An off-centre donor in a parabolic well and a perpendicular magnetic field

The confinement has ω_z = 0.25, and B = 1 lies along z. In effective atomic units and without spin, H = ½(p + A)² + 0.03125(z − 1)² − 1/r, with A = (−½y, ½x, 0). Enclose E, the lowest level with L_z = m = −2, in the 3D continuum.

Bounds, including intermediate ones, are rounded outwards (lower ones down, upper ones up). Gaps and percentages come from the printed numbers.

In this sector H = H₀ − 1/r with H₀ = ½p² + 0.125ρ² + 0.03125z² − 0.0625z − 0.96875, where ρ² = x² + y². Its transverse frequency is 0.5. Its spectrum in the sector starts at E₀ = 3·0.5 + 0.5·0.25 − 1 = 0.625.

Dropping the harmonic terms leaves the Coulomb level n = 3, so E ≥ −1/18 − 1. By the diamagnetic inequality, 0.43(p + A)² − 1/r ≥ −0.5/0.86. The rest of H is at least 0.1167, so E ≥ −0.4647. The tangent 0.125ρ² ≥ 0.927 − 1.71875/ρ² turns |m| = 2 into 0.75 and n into 1.75, so dropping the well in z, E ≥ −0.2363. Giving 0.12p² to the attraction puts its level n = 3 at −(1/18)/0.24. Then H₀ − 0.12p² starts at 1.625·√0.76 − 1 ≥ 0.4166. Together, E ≥ 0.1851. From above, the trial function r² e^(−λr) with nℓ = 3d has ⟨H⟩ = 0.5λ² − (1/3)λ − 0.96875 + 1.5625/λ², and λ = 1.4 gives E ≤ 0.3418.

To prove E ≥ ε, show that H − ε has no negative eigenvalue. For a share t of the kinetic energy, write H − ε = [t(p² + λ²)/2 − 1/r] + W. The bracket is diagonal in the Sturmians, which are Coulomb functions with the common exponent λ and ⟨1/r⟩ = 1. Its entries are tλn − 1, with n = radial nodes + ℓ + 1, so only the first few are negative. If W ≥ 0, then W ≥ WP(PWP)⁻¹PW for any projector P (Aronszajn), and with P on a few Sturmians that leaves a finite matrix. For one function φ, with w = ⟨s, Wφ⟩ on each Sturmian s, the determinant changes sign, so that one negative eigenvalue is lifted, if ⟨φ, Wφ⟩ + Σw²/(tλn − 1) < 0. Sturmians left out of a table have w = 0.

Take t = 0.211, λ = 1.5 and ε = 0.206. Then H₀ − 0.1055p² starts at 1.625·√0.789 − 1 ≥ 0.44341. That is at least ε + tλ²/2 = 0.443375, so W ≥ 0. For the single Sturmian φ with nℓ = 3d,
  Wφ = [3.5505/r − 2.29975 + 0.125ρ² + 0.03125z² − 0.0625z]φ.
The table has each operator's element between s and φ at λ = 1. By scaling, w is their sum with the weights −2.29975/1.5 ≈ −1.5332, 0.125/1.5³ ≈ 0.037037, 0.03125/1.5³ ≈ 0.0092593 and −0.0625/1.5² ≈ −0.027778, plus 3.5505 for s = φ.
s (nℓ) | overlap | ρ² | z² | z | w | tλn − 1 | w²/(tλn − 1)
3d | 3 | 36 | 6 | 0 | 0.3398 | −0.0505 | −2.286
4d | −√6/2 | −18√6 | −3√6 | 0 | 0.1767 | 0.266 | 0.1174
4f | 0 | 0 | 0 | 2√6 | −0.1361 | 0.266 | 0.06964
5d | 0 | 36√21/7 | 6√21/7 | 0 | 0.9092 | 0.5825 | 1.419
5f | 0 | 0 | 0 | −√3 | 0.04811 | 0.5825 | 0.003974
5g | 0 | −30√7/7 | 30√7/7 | 0 | −0.3150 | 0.5825 | 0.1703
6d | 0 | −9√14/7 | −3√14/14 | 0 | −0.1856 | 0.899 | 0.03832
6g | 0 | 3√70/7 | −3√70/7 | 0 | 0.09960 | 0.899 | 0.01103
The last column and ⟨φ, Wφ⟩ = 0.3398 add up to −0.12 < 0. That lifts the bracket's only negative entry, so E ≥ 0.206.

Now P takes all Sturmians with n ≤ N. The upper bound is Rayleigh–Ritz's in the same shells, with its own λ, and both are checked in interval arithmetic.
N | functions | λ | t | lower | upper | gap/binding | seconds, given λ
3 | 1 | 1.6 | 0.195 | 0.207 | 0.35 | 0.35 | 0.01
4 | 3 | 2 | 0.145 | 0.2125 | 0.270 | 0.14 | 0.01
5 | 6 | 1.7 | 0.178 | 0.2160 | 0.238 | 0.054 | 0.01
7 | 15 | 1.7 | 0.1767 | 0.21883 | 0.2220 | 0.0078 | 0.02
9 | 28 | 2.5 | 0.1023 | 0.21963 | 0.22003 | 9.9e-4 | 0.02
12 | 55 | 2.5 | 0.1023 | 0.219786 | 0.2198093 | 5.8e-5 | 0.04
16 | 105 | 3 | 0.07604 | 0.21980523 | 0.21980543 | 4.9e-7 | 0.08
The binding energy obeys 0.40519457 ≤ E₀ − E ≤ 0.40519477, and relative gaps use its lower end. The earlier lower bounds fall short of the best upper one by 315% (free atom), 169% (diamagnetic inequality), 113% (tangent), 8.6% (shared kinetic energy) and 3.4% (one-function projection).

Keeping only the lowest angular momenta, at N = 12 and the same λ, with t searched afresh:
max ℓ | its weight in ψ at N = 16 (uncertified) | lower | upper
2 | 0.9153 | 0.2115 | 0.255
3 | 0.0443 | 0.2163 | 0.246
4 | 0.0347 | 0.21955 | 0.2247
5 | 0.0038 | 0.21955 | 0.2222
6 | 0.0016 | 0.219759 | 0.22030

The best Ritz function's moments (uncertified), with the first trial's in brackets, are ⟨1/r⟩ ≈ 0.429 (0.467), ⟨ρ²⟩ ≈ 5.36 (6.12), ⟨z²⟩ ≈ 1.82 (1.02) and ⟨z⟩ ≈ 0.552 (0).

Other levels, bounded the same way:
sector | level | lower | upper | level − E ≥ | ≤
m = 0 | 1 | −0.28188 | −0.28186 | −0.50169 | −0.50166
m = −1 | 1 | 0.10823 | 0.10824 | −0.11158 | −0.11156
m = −3 | 1 | 0.27824 | 0.27825 | 0.05843 | 0.05845

Varying the offset, which leaves E₀ the same:
offset | binding at least | at most
0.1 | 0.41926 | 0.41927
0.6 | 0.41424 | 0.41425
1 | 0.40519 | 0.40520
1.3 | 0.39564 | 0.39565